CF₃ torsion in trifluoromethanol: the A–E splitting

The CF₃ group of trifluoromethanol (SMILES OC(F)(F)F) turns about its C–O bond. In cm⁻¹, on 2π-periodic functions,

H = −21.1 d²/dφ² + V, V = 335(1 − cos 3φ)/2 − (1 − cos 6φ)/2.

V was fitted to MP2/def2-TZVPP energies along a relaxed scan, and F = 21.1 comes from the reduced moment of inertia; the rounded numbers define H.

H mixes the waves exp(imφ) only within a class of m modulo 3. Let E_A and E_E be the lowest levels for m ≡ 0 and m ≡ 1, and bound δ = E_E − E_A. All claims are about this model, not about experiment.

Bounds, including derived ones, are rounded outwards (lower ones down, upper ones up). Widths, ratios and the difference of two Ritz values come from the printed numbers.

With c = cos 3φ, V = 166.5 − 167.5c + c² ≥ 0. The positive function exp(bc) has local energy Hψ/ψ = V + 189.9(bc − b²(1 − c²)). At b = 0.53 that is 113.1571 − 66.853c + 54.34291c², least at c = 0.615, so by Barta's inequality both levels are at least 92.5.

In plane waves the diagonal is 21.1m² + 167, and m is coupled to m ± 3 by −83.75 and to m ± 6 by 0.25. For E_E keep the 3 waves m = −2, 1, 4, whose diagonal entries are 251.4, 188.1, 504.6. The lowest eigenvector of this block is about (0.522, 0.834, 0.180), and gives E_E ≤ 117.62.

Since V ≥ 0 and E_E ≤ 117.7, on the omitted waves H − E_E is at least the diagonal matrix 21.1m² − 117.7, which is 409.8 at m = −5, 916.2 at m = 7, 1232.7 at m = −8 and 1992.3 at m = 10, and larger beyond. Eliminating them (a Schur complement) therefore takes at most Σₘ H_am H_mb/(21.1m² − 117.7) from the block, as a matrix in a and b. The corners lose 83.75²/409.8 + 0.25²/1232.7 = 17.116 at m = −2 and 83.75²/916.2 + 0.25²/1992.3 = 7.6556 at m = 4; the off-diagonal entries beside them lose −0.0511 and −0.0229, and the diagonal loses 0.000221 at m = 1. With 112.44 subtracted from its diagonal, the lowered block has the positive pivots 121.8, 18.16, 0.15. So E_E ≥ 112.44.

Keeping more waves of least |m| in each class gives:

waves | E_A | E_E | δ | width/final δ | time
1 | [−446, 167] | ≤ 188.2 | no bound | – | 2 ms
3 | [108.15, 110.20] | [112.44, 117.62] | [2.2, 9.5] | 1.4 | 7 ms
5 | [108.5748, 108.5832] | [113.965, 114.000] | [5.381, 5.426] | 0.0083 | 20 ms
7 | [108.575612, 108.575622] | [113.969718, 113.969775] | [5.394096, 5.394163] | 1.2×10⁻⁵ | 30 ms

With 1 wave the omitted floor, 84.4 at |m| = 2, is not above the rounded upper bound 188.2, so E_E has no Schur bound. Barta's bound misses E_A by 16, or 3.0 times δ, and the Schur bound overtakes it with 3 waves. The two levels' brackets separate with 3 waves. The difference of two Ritz values is no bound: with 1 wave it is 21. For trifluoromethanol the splitting is 161.71 to 161.72 GHz, 0.256 of the free rotor's value 21.1 cm⁻¹.

Changing one thing at a time:

change | waves | E_A | δ | lower end/5.394096
cos 6φ term dropped | 7 | [108.99, 109.00] | [5.38462, 5.38471] | 0.998
coefficient 335 lowered to 280 | 7 | [96.382, 96.383] | [7.145, 7.146] | 1.32
coefficient 335 raised to 390 | 7 | [119.57, 119.58] | [4.090, 4.091] | 0.758

Without the term in cos 6φ H is Mathieu's operator with q = 335/189.9 ≈ 1.76409. The deep-well formula 1139.4·√(2/π)·q^(3/4)·exp(−4√q) gives 6.858, which is 1.27 times the certified 5.38462.

Gaps and ratios use the printed bounds unless stated. Intermediate decimals and uncertified values are each rounded from full precision. The final splitting is the row with 7 waves.